A sum of squares for free fermions on a graph of eight sites and twelve bonds

The c are fermion operators, and n = c†c. There are N particles. Enclose the lowest eigenvalue E₀ of
  (a) H = −2n₁ − 2n₃ − 2n₄ − (c†₁c₂ + c†₁c₃ + c†₁c₄ + c†₂c₅ + c†₂c₆ + c†₃c₄ + c†₃c₇ + c†₄c₈ + c†₅c₇ + c†₅c₈ + c†₆c₇ + c†₆c₈ + h.c.); N = 5
  (b) H = −(c†₁c₂ + c†₁c₃ + c†₁c₄ + c†₂c₅ + c†₂c₆ + c†₃c₄ + c†₃c₇ + c†₄c₈ + c†₅c₇ + c†₅c₈ + c†₆c₇ + c†₆c₈ + h.c.); N = 4

Bounds are rounded outwards (lower ones down, upper ones up). Unless stated otherwise, percentages come from the rounded numbers as printed.

(a) The aim is to write the energy as a constant plus squares A†A, whose means cannot be negative. H is unchanged by complex conjugation and the site permutations (1 3 4)(2 7 8), (5 6) and (1 3)(2 7). Average the ground state over the group that these generate, and write ≃ between operators that then have equal means. Then H ≃ −6n₁ − 6c†₁c₂ − 6c†₁c₃ − 12c†₂c₅. Take
  A₁ = c₁ − c₃ − c₄ − 4c₅ − 4c₆ + 5c₇ + 5c₈
    A₁†A₁ = n₁ + n₃ + n₄ + 16n₅ + 16n₆ + 25n₇ + 25n₈ − (c†₁c₃ + c†₁c₄ + 4c†₁c₅ + 4c†₁c₆ − 5c†₁c₇ − 5c†₁c₈ − c†₃c₄ − 4c†₃c₅ − 4c†₃c₆ + 5c†₃c₇ + 5c†₃c₈ − 4c†₄c₅ − 4c†₄c₆ + 5c†₄c₇ + 5c†₄c₈ − 16c†₅c₆ + 20c†₅c₇ + 20c†₅c₈ + 20c†₆c₇ + 20c†₆c₈ − 25c†₇c₈ + h.c.) ≃ 3n₁ + 50n₂ + 32n₅ − 20c†₁c₂ − 2c†₁c₃ + 16c†₁c₅ − 160c†₂c₅ + 50c†₂c₇ + 32c†₅c₆
  A₂ = 2c†₂ + 10c†₃ + 4c†₅ + 4c†₆ + 8c†₇ + c†₈
    A₂†A₂ = 201 − 4n₂ − 100n₃ − 16n₅ − 16n₆ − 64n₇ − n₈ − (20c†₂c₃ + 8c†₂c₅ + 8c†₂c₆ + 16c†₂c₇ + 2c†₂c₈ + 40c†₃c₅ + 40c†₃c₆ + 80c†₃c₇ + 10c†₃c₈ + 16c†₅c₆ + 32c†₅c₇ + 4c†₅c₈ + 32c†₆c₇ + 4c†₆c₈ + 8c†₇c₈ + h.c.) ≃ 201 − 100n₁ − 69n₂ − 32n₅ − 160c†₁c₂ − 160c†₁c₅ − 60c†₁c₇ − 176c†₂c₅ − 52c†₂c₇ − 32c†₅c₆
  A₃ = 11c†₁ + 9c†₃ + 4c†₄ − 6c†₆ − 3c†₈
    A₃†A₃ = 263 − 121n₁ − 81n₃ − 16n₄ − 36n₆ − 9n₈ − (99c†₁c₃ + 44c†₁c₄ − 66c†₁c₆ − 33c†₁c₈ + 36c†₃c₄ − 54c†₃c₆ − 27c†₃c₈ − 24c†₄c₆ − 12c†₄c₈ + 18c†₆c₈ + h.c.) ≃ 263 − 218n₁ − 9n₂ − 36n₅ + 24c†₁c₂ − 358c†₁c₃ + 288c†₁c₅ + 120c†₁c₇ − 36c†₂c₅
  (Σn − 5) ≃ −5 + 3n₁ + 3n₂ + 2n₅, whose mean is 0
Let W = 2A₁†A₁ + 2A₂†A₂ + A₃†A₃ + 18(Σn − 5), and compare it with the energy term by term:
operator | coefficient in W | in 60H
c†₁c₂ | 2·(−20) + 2·(−160) + 24 = −336 | −360
c†₁c₃ | 2·(−2) − 358 = −362 | −360
c†₂c₅ | 2·(−160) + 2·(−176) − 36 = −708 | −720
n₁ | 2·3 + 2·(−100) − 218 + 18·3 = −358 | −360
c†₁c₅ | 2·16 + 2·(−160) + 288 = 0 | 0
n₅ | 2·32 + 2·(−32) − 36 + 18·2 = 0 | 0
c†₅c₆ | 2·32 + 2·(−32) = 0 | 0
n₂ | 2·50 + 2·(−69) − 9 + 18·3 = 7 | 0
c†₂c₇ | 2·50 + 2·(−52) = −4 | 0
c†₁c₇ | 2·(−60) + 120 = 0 | 0
1 | 2·201 + 263 + 18·(−5) = 575 | 0
So 60H ≃ W − 575 − 2n₁ − 7n₂ − 24c†₁c₂ + 2c†₁c₃ − 12c†₂c₅ + 4c†₂c₇. As ⟨W⟩ ≥ 0 and products of n's have means in [0, 1] and the other terms in [−½, ½], E₀ ≥ (−575 − 2 − 7 − 12 − 1 − 6 − 2)/60 = −121/12 ≥ −10.0834.

For an upper bound, take the product (unnormalized; a ket lists its sites' occupations, and its own creation operators stand in the order of those sites):
  5|111100⟩ + 3|111010⟩ + 3|111001⟩ + |110110⟩ − 2|110101⟩ − 2|110011⟩ + 2|101110⟩ − |101101⟩ − 2|101011⟩ + |100111⟩ on sites 1, 3, 4, 6, 7 and 8, with ⟨c†₁c₃⟩ = ⟨c†₁c₄⟩ = 0, ⟨c†₃c₄⟩ = 4/31, ⟨c†₃c₇⟩ = ⟨c†₄c₈⟩ = 9/31, ⟨c†₆c₇⟩ = ⟨c†₆c₈⟩ = 21/62, ⟨n₁⟩ = 1, ⟨n₃⟩ = ⟨n₄⟩ = 26/31
  |10⟩ + |01⟩ on sites 2 and 5, with ⟨c†₂c₅⟩ = 1/2
The blocks are created one after another. Between two of them, hopping has mean 0, and densities are independent. This gives −2·(1/2) − 2·(4/31) − 4·(9/31) − 4·(21/62) = −117/31 from the hopping and −2 − 4·(26/31) = −166/31 from the site terms. So ⟨H⟩ = −283/31 ≤ −9.1290.

Hence −10.0834 ≤ E₀ ≤ −9.1290, a gap of 25% of the energy that the trial state gains by hopping (3.774). Numerically (uncertified) E₀ ≈ −9.7634, so the upper bound has 66% of the slack. Of the unrounded lower bound's slack in the ground state, in shares rounded to add up, the squares in turn hold 7%, 4%, 4%, and the leftover terms 85%.

(b) Average as before. Then H ≃ −6c†₁c₂ − 6c†₁c₃ − 12c†₂c₅. Take
  A₁ = c₁ − 2c₃ − c₅ − c₆ + 2c₇ + c₈
    A₁†A₁ = n₁ + 4n₃ + n₅ + n₆ + 4n₇ + n₈ − (2c†₁c₃ + c†₁c₅ + c†₁c₆ − 2c†₁c₇ − c†₁c₈ − 2c†₃c₅ − 2c†₃c₆ + 4c†₃c₇ + 2c†₃c₈ − c†₅c₆ + 2c†₅c₇ + c†₅c₈ + 2c†₆c₇ + c†₆c₈ − 2c†₇c₈ + h.c.) ≃ 5n₁ + 5n₂ + 2n₅ − 8c†₁c₂ − 4c†₁c₃ + 4c†₁c₅ + 2c†₁c₇ − 12c†₂c₅ + 4c†₂c₇ + 2c†₅c₆
  A₂ = c†₂ + c†₄ + c†₅ + c†₆ + 2c†₈
    A₂†A₂ = 8 − n₂ − n₄ − n₅ − n₆ − 4n₈ − (c†₂c₄ + c†₂c₅ + c†₂c₆ + 2c†₂c₈ + c†₄c₅ + c†₄c₆ + 2c†₄c₈ + c†₅c₆ + 2c†₅c₈ + 2c†₆c₈ + h.c.) ≃ 8 − n₁ − 5n₂ − 2n₅ − 4c†₁c₂ − 4c†₁c₅ − 2c†₁c₇ − 12c†₂c₅ − 4c†₂c₇ − 2c†₅c₆
  A₃ = 2c†₁ + 3c†₃ + 2c†₄
    A₃†A₃ = 17 − 4n₁ − 9n₃ − 4n₄ − (6c†₁c₃ + 4c†₁c₄ + 6c†₃c₄ + h.c.) ≃ 17 − 17n₁ − 32c†₁c₃
Let W = 4A₁†A₁ + 4A₂†A₂ + A₃†A₃:
operator | in W | in 8H
c†₁c₂ | 4·(−8) + 4·(−4) = −48 | −48
c†₁c₃ | 4·(−4) − 32 = −48 | −48
c†₂c₅ | 4·(−12) + 4·(−12) = −96 | −96
n₁ | 4·5 + 4·(−1) − 17 = −1 | 0
c†₁c₅ | 4·4 + 4·(−4) = 0 | 0
c†₁c₇ | 4·2 + 4·(−2) = 0 | 0
n₅ | 4·2 + 4·(−2) = 0 | 0
c†₅c₆ | 4·2 + 4·(−2) = 0 | 0
n₂ | 4·5 + 4·(−5) = 0 | 0
c†₂c₇ | 4·4 + 4·(−4) = 0 | 0
1 | 4·8 + 17 = 49 | 0
So 8H ≃ W − 49 + n₁. Thus E₀ ≥ −49/8 = −6.125.

For an upper bound, take the product:
  6|11000⟩ − 3|10100⟩ − 3|10010⟩ + 6|10001⟩ − 7|01100⟩ − 7|01010⟩ + 2|01001⟩ + 6|00101⟩ + 6|00011⟩ on sites 1, 2, 3, 4 and 5, with ⟨c†₁c₂⟩ = 9/44, ⟨c†₁c₃⟩ = ⟨c†₁c₄⟩ = 13/44, ⟨c†₂c₅⟩ = 5/11, ⟨c†₃c₄⟩ = 47/132
  2|110⟩ − 2|101⟩ − 3|011⟩ on sites 6, 7 and 8, with ⟨c†₆c₇⟩ = ⟨c†₆c₈⟩ = 6/17
This gives −2·(9/44) − 4·(13/44) − 2·(5/11) − 2·(47/132) − 4·(6/17) = −2594/561 from the hopping. So ⟨H⟩ = −2594/561 ≤ −4.6238.

Hence −6.125 ≤ E₀ ≤ −4.6238, a gap of 32% of the energy that the trial state gains by hopping (4.624). Numerically E₀ ≈ −5.7976, so the upper bound has 78% of the slack. The squares hold 20%, 27%, 34%, and the leftover terms 19%.